Bounds on the size of Fe²⁴⁺ in its 2¹P state

Fe²⁴⁺ has H = −½∇₁² − ½∇₂² − 26/r₁ − 26/r₂ + 1/r₁₂, in atomic units, in the continuum, with a fixed nucleus. ψ is its lowest ¹P state of odd parity, 2¹P. Enclose ⟨r₁ + r₂⟩ and ⟨r₁² + r₂²⟩, using Hylleraas trial functions φ: exponentials times polynomials in r₁, r₂ and r₁₂, integrated in interval arithmetic. Bounds are rounded outwards. Widths are taken from the printed bounds; other table entries, intermediate steps and diagnostics use unrounded values.

Temple's L and the floor β are rounded down. The table's values of τ are rounded up.

Dropping the repulsion lowers every level, so the second ¹P level of Fe²⁴⁺ is above the bare 1s3p energy, β = −338(1 + 1/9) = −3380/9 ≈ −375.56. The 286-term function has the energy U = −415.89942429 and variance 0.00104, so Temple gives L = U − 0.00104/40.34 ≈ −415.8994501.

φ = z₂ exp(−26r₁ − 12.5r₂) + (1 ↔ 2) has E ≈ −415.888971, so by Eckart its angle to the 2¹P state has tan θ ≤ τ = √((E − L)/(β − E)) = √(0.010480/40.333) ≈ 0.01612. Expanding ⟨ψ|A|φ⟩ about either state shows that their means differ by at most τ(Δ + Δ_ψ), with Δ and Δ_ψ the standard deviations of A in φ and ψ. For A ≥ 0, Cauchy–Schwarz also gives Weinhold's ⟨A⟩ ≥ (a − τΔ)²/(a(1 + τ²)). The gap limits Δ_ψ: Aψ holds the excitation energy ½⟨|∇A|²⟩, so Δ_ψ² ≤ ⟨|∇A|²⟩/(2(β − U)).

For A = r₁ + r₂, φ's direct term is 67/260 and its exchange term 0, so the mean is a ≈ 0.2577, with Δ = 0.09544. Here |∇A|² = 2, so Δ_ψ² ≤ 1/40.34, and ⟨A⟩ ≤ 0.2577 + 0.01612×(0.09544 + 0.1574) ≈ 0.2618. From below, ⟨A⟩ ≥ (0.2577 − 0.01612×0.09544)²/(0.2577×1.0003) ≈ 0.2545.

For A = r₁² + r₂², φ's direct term is 4431/84500 and its exchange term 0, so the mean is a ≈ 0.05244, with Δ = 0.04501. Here |∇A|² = 4A, so Δ_ψ² ≤ 0.04957X for the unknown X = ⟨A⟩. Then X ≤ 0.05316 + 0.003589√X, and X ≤ 0.05400. From below, ⟨A⟩ ≥ (0.05244 − 0.01612×0.04501)²/(0.05244×1.0003) ≈ 0.05098.

Each row takes the same L, and all terms up to a total degree, with the exponents (26, 12.5) from degree 1 and (28.5, 15.5) from degree 6. The coefficients minimize E, but at degree 1 they are then rounded to two digits:
degree | terms | seconds | E − L | τ | ⟨r₁ + r₂⟩ in φ | in ψ | ⟨r₁² + r₂²⟩ in φ | in ψ
0 | 1 | 0.74 (mostly shared set-up) | 0.0105 | 0.0162 | 0.2577 | [0.2545, 0.2618] | 0.05244 | [0.0509, 0.0540]
1 | 4 | 0.13 | 0.00461 | 0.0107 | 0.2582 | [0.2561, 0.2610] | 0.05271 | [0.0517, 0.0538]
2 | 10 | 0.20 | 0.00122 | 0.00549 | 0.2583 | [0.2572, 0.2597] | 0.05273 | [0.0522, 0.0533]
3 | 20 | 0.28 | 0.000321 | 0.00283 | 0.2583 | [0.2577, 0.2590] | 0.05272 | [0.05246, 0.05300]
4 | 35 | 0.53 | 0.000106 | 0.00162 | 0.25828 | [0.25797, 0.25870] | 0.052721 | [0.05257, 0.05288]
6 | 84 | 2.9 | 2.72×10⁻⁵ | 0.000822 | 0.25828 | [0.25812, 0.25849] | 0.052721 | [0.05264, 0.05281]
8 | 165 | 7.5 | 2.60×10⁻⁵ | 0.000803 | 0.25828 | [0.25812, 0.25849] | 0.052721 | [0.05264, 0.05280]
10 | 286 | 23 | 2.58×10⁻⁵ | 0.000800 | 0.25828 | [0.25812, 0.25849] | 0.052721 | [0.05264, 0.05280]

The last intervals are 0.14% and 0.30% of their middles wide. From degree 6 on, most of E − L is Temple's own gap U − L, so that only a better L would help much. The largest function's spreads are 0.0957 and 0.0452, against the bounds on Δ_ψ of 0.158 and 0.0512. What follows uses the last row. Without the repulsion, ⟨r₁² + r₂²⟩ would be 33/676, so the repulsion multiplies it by [1.0783, 1.0816]. The standard deviation of r₁ lies in [0.09805, 0.09871].